Order of two Bloch levels at Γ in a hexagonal lattice with plane group p6mm

A particle in the infinite continuum has H = −∇² + V, with

V = −0.5 C₁ − 0.3 C₂
C₁ = cos x + cos y + cos(x − y)
C₂ = cos 3x + cos 3y + cos(3x − 3y)

The coordinates are the phases bᵢ·r of the cell's reciprocal basis, so ∇² = ∂x² + ∂x∂y + ∂y², with energies in units of ħ²b₁²/2m. Reciprocal vectors G = (h, j) have integer entries, and |G|² = h² + hj + j².

At Bloch vector k = (0, 0), sector A is even under (x, y) → (x − y, −y), and odd under (−x + y, y). Sector B is odd under (y, x) and (−y, −x). Bound their lowest levels, E_A and E_B, and Δ = E_B − E_A.

Bounds are rounded outwards (lower ones down, upper ones up). Percentages, and bounds on Δ for this V, come from the printed numbers.

Term by term, V ≥ v = −(0.5×3 + 0.3×3) = −2.4.

Sector A has symmetrized waves of kinetic energy 1, 3, 3, …, of which twelve are needed.

function | kinetic energy t | mean square
f₁ = sin x + sin(x − y) | 1 | 1
f₂ = sin(2x − y) | 3 | 1/2
f₃ = sin(x − 2y) + sin(x + y) | 3 | 1
f₄ = sin 2x + sin(2x − 2y) | 4 | 1
f₅ = sin(3x − 2y) + sin(3x − y) | 7 | 1
f₆ = sin(2x − 3y) + sin(2x + y) | 7 | 1
f₇ = sin(x − 3y) + sin(x + 2y) | 7 | 1
f₈ = sin(2x − 4y) + sin(2x + 2y) | 12 | 1
f₉ = sin(4x − 3y) + sin(4x − y) | 13 | 1
f₁₀ = sin(x − 4y) + sin(x + 3y) | 13 | 1
f₁₁ = sin 4x + sin(4x − 4y) | 16 | 1
f₁₂ = sin(5x − 4y) + sin(5x − y) | 21 | 1

C₁f₁ = (1/2) f₁ + f₂ + (1/2) f₃ + (1/2) f₄
C₂f₁ = −(1/2) f₄ − (1/2) f₆ + (1/2) f₇ + (1/2) f₉ + (1/2) f₁₀ + (1/2) f₁₁
Vf₁ = −0.25 f₁ − 0.5 f₂ − 0.25 f₃ − 0.1 f₄ + 0.15 f₆ − 0.15 f₇ − 0.15 f₉ − 0.15 f₁₀ − 0.15 f₁₁
C₁f₂ = (1/2) f₁ + (1/2) f₄ + (1/2) f₅
C₂f₂ = −(1/2) f₃ + (1/2) f₈ + (1/2) f₁₂
Vf₂ = −0.25 f₁ + 0.15 f₃ − 0.25 f₄ − 0.25 f₅ − 0.15 f₈ − 0.15 f₁₂

So f₁ has energy θ = 1 − 0.25 = 0.75, and squared couplings (after normalization) w₂ = 0.5²/2 = 0.125, w₃ = 0.25² = 0.0625, w₄ = 0.1² = 0.01, w₆ = 0.15² = 0.0225, w₇ = 0.15² = 0.0225, w₉ = 0.15² = 0.0225, w₁₀ = 0.15² = 0.0225 and w₁₁ = 0.15² = 0.0225. Orthogonal to f₁ and f₂, H ≥ t + v ≥ 3 − 2.4 = 0.6. So E = 0.402 is a lower bound if the Schur complement of H − E on f₁ and f₂ is nonnegative. Each other function lowers that by at most the product of its couplings over t + v − E, which leaves [[a, b], [b, c]], with
a = 0.348 − 0.0625/0.198 − 0.01/1.198 − 0.045/4.198 − 0.045/10.198 − 0.0225/13.198 ≥ 0.0071
c = 1.299 − 0.0225/0.198 − 0.0625/1.198 − 0.0625/4.198 − 0.0225/9.198 − 0.0225/18.198 ≥ 1.1146
|b| = |−0.25 + 0.0375/0.198 − 0.025/1.198| ≤ 0.0815
As a > 0 and ac ≥ b², E_A ≥ 0.402. From above, f₁ + u f₂ has energy (0.75 − 0.5 u + 1.5 u²)/(1 + 0.5 u²), and u = 0.22 gives E_A ≤ 0.696.

Sector B starts at t = 1, 3, 4, …, of which 13 are needed.

function | t | mean square
g₁ = cos x − cos y | 1 | 1
g₂ = cos(2x − y) − cos(x − 2y) | 3 | 1
g₃ = cos 2x − cos 2y | 4 | 1
g₄ = cos(3x − y) − cos(x − 3y) | 7 | 1
g₅ = cos(3x − 2y) − cos(2x − 3y) | 7 | 1
g₆ = cos(2x + y) − cos(x + 2y) | 7 | 1
g₇ = cos 3x − cos 3y | 9 | 1
g₈ = cos(4x − 3y) − cos(3x − 4y) | 13 | 1
g₉ = cos(3x + y) − cos(x + 3y) | 13 | 1
g₁₀ = cos 4x − cos 4y | 16 | 1
g₁₁ = cos(5x − 3y) − cos(3x − 5y) | 19 | 1
g₁₂ = cos(3x + 2y) − cos(2x + 3y) | 19 | 1
g₁₃ = cos 5x − cos 5y | 25 | 1

C₁g₁ = −(1/2) g₁ + (1/2) g₂ + (1/2) g₃
C₂g₁ = (1/2) g₃ − (1/2) g₄ − (1/2) g₅ + (1/2) g₈ − (1/2) g₉ + (1/2) g₁₀
Vg₁ = 0.25 g₁ − 0.25 g₂ − 0.4 g₃ + 0.15 g₄ + 0.15 g₅ − 0.15 g₈ + 0.15 g₉ − 0.15 g₁₀
C₁g₃ = (1/2) g₁ + (1/2) g₂ + (1/2) g₄ + (1/2) g₆ + (1/2) g₇
C₂g₃ = (1/2) g₁ − (1/2) g₄ − (1/2) g₅ + (1/2) g₁₁ − (1/2) g₁₂ + (1/2) g₁₃
Vg₃ = −0.4 g₁ − 0.25 g₂ − 0.1 g₄ + 0.15 g₅ − 0.25 g₆ − 0.25 g₇ − 0.15 g₁₁ + 0.15 g₁₂ − 0.15 g₁₃

Here θ = 1 + 0.25 = 1.25, and w₂ = 0.25² = 0.0625, w₃ = 0.4² = 0.16, w₄ = 0.15² = 0.0225, w₅ = 0.15² = 0.0225, w₈ = 0.15² = 0.0225, w₉ = 0.15² = 0.0225 and w₁₀ = 0.15² = 0.0225. Keeping g₁ and g₃, with E = 0.473 below 3 − 2.4:
a = 0.777 − 0.0625/0.127 − 0.045/4.127 − 0.045/10.127 − 0.0225/13.127 ≥ 0.2678
c = 3.527 − 0.0625/0.127 − 0.095/4.127 − 0.0625/6.127 − 0.045/16.127 − 0.0225/22.127 ≥ 2.9978
|b| = |−0.4 − 0.0625/0.127 − 0.0075/4.127| ≤ 0.894
As a > 0 and ac ≥ b², E_B ≥ 0.473. From above, g₁ + u g₃ has energy (1.25 − 0.8 u + 4 u²)/(1 + u²), and u = 0.14 gives E_B ≤ 1.194.

So far −0.223 ≤ Δ ≤ 0.792, which leaves the order open. Now let P project on a sector's n functions of least kinetic energy, listed above or not. Ritz's upper bound ignores the rest. Schur's lower bound keeps the couplings to them, but lowers V to −2.4 among them. Aronszajn's lowers W = V + 2.4 ≥ 0 to WP(PWP)⁻¹PW, and also bounds the second level, which Temple's inequality needs.

sector | n | Ritz (upper) | Schur | Aronszajn | Temple | (upper − best lower)/splitting | time
A | 1 | 0.75 | 0.22 | 0.27 | no bound | 98% | 3 ms
A | 3 | 0.675 | 0.623 | 0.626 | 0.520 | 10% | 3 ms
A | 7 | 0.6587 | 0.6519 | 0.6520 | 0.6224 | 1.4% | 3 ms
A | 17 | 0.65308 | 0.65294 | 0.65294 | 0.65190 | 0.029% | 4 ms
A | 39 | 0.65295890 | 0.65295883 | 0.65295883 | 0.65295742 | 1.4×10⁻⁵% | 6 ms
B | 1 | 1.25 | 0.49 | 0.52 | no bound | 149% | 3 ms
B | 3 | 1.153 | 1.137 | 1.137 | 1.101 | 3.3% | 3 ms
B | 7 | 1.1474 | 1.1408 | 1.1408 | 1.1125 | 1.3% | 3 ms
B | 18 | 1.142077 | 1.142042 | 1.142042 | 1.141686 | 0.0072% | 4 ms
B | 41 | 1.14204557 | 1.14204556 | 1.14204556 | 1.14204543 | 2.0×10⁻⁶% | 7 ms

Hence 0.48908666 ≤ Δ ≤ 0.48908674, and A is lower. Among all the levels at this k (uncertified), E_A is shared by bands 2 and 3 and E_B is shared by bands 5 and 6.

First-order perturbation theory gives Δ = 0.5. Second order gives 0.75 − 0.1875/2 − 0.01/3 − 0.045/6 − 0.045/12 − 0.0225/15 ≈ 0.640 for A, which is provably too low, by about 2.6% of |Δ|. For B it gives 1.25 − 0.0625/2 − 0.16/3 − 0.045/6 − 0.045/12 − 0.0225/15 ≈ 1.153, which is provably too high, by about 2.2% of |Δ|.

With λV in place of V, the two unrounded second-order sums predict Δ ≈ 0.5 λ + 0.0125 λ².

λ | predicted | certified Δ
−1 | −0.488 | [−0.462, −0.461]
0.25 | 0.126 | [0.125, 0.126]
0.5 | 0.253 | [0.249, 0.250]
1 | 0.513 | [0.489, 0.490]
2 | 1.05 | [0.900, 0.901]
4 | 2.20 | [1.56, 1.57]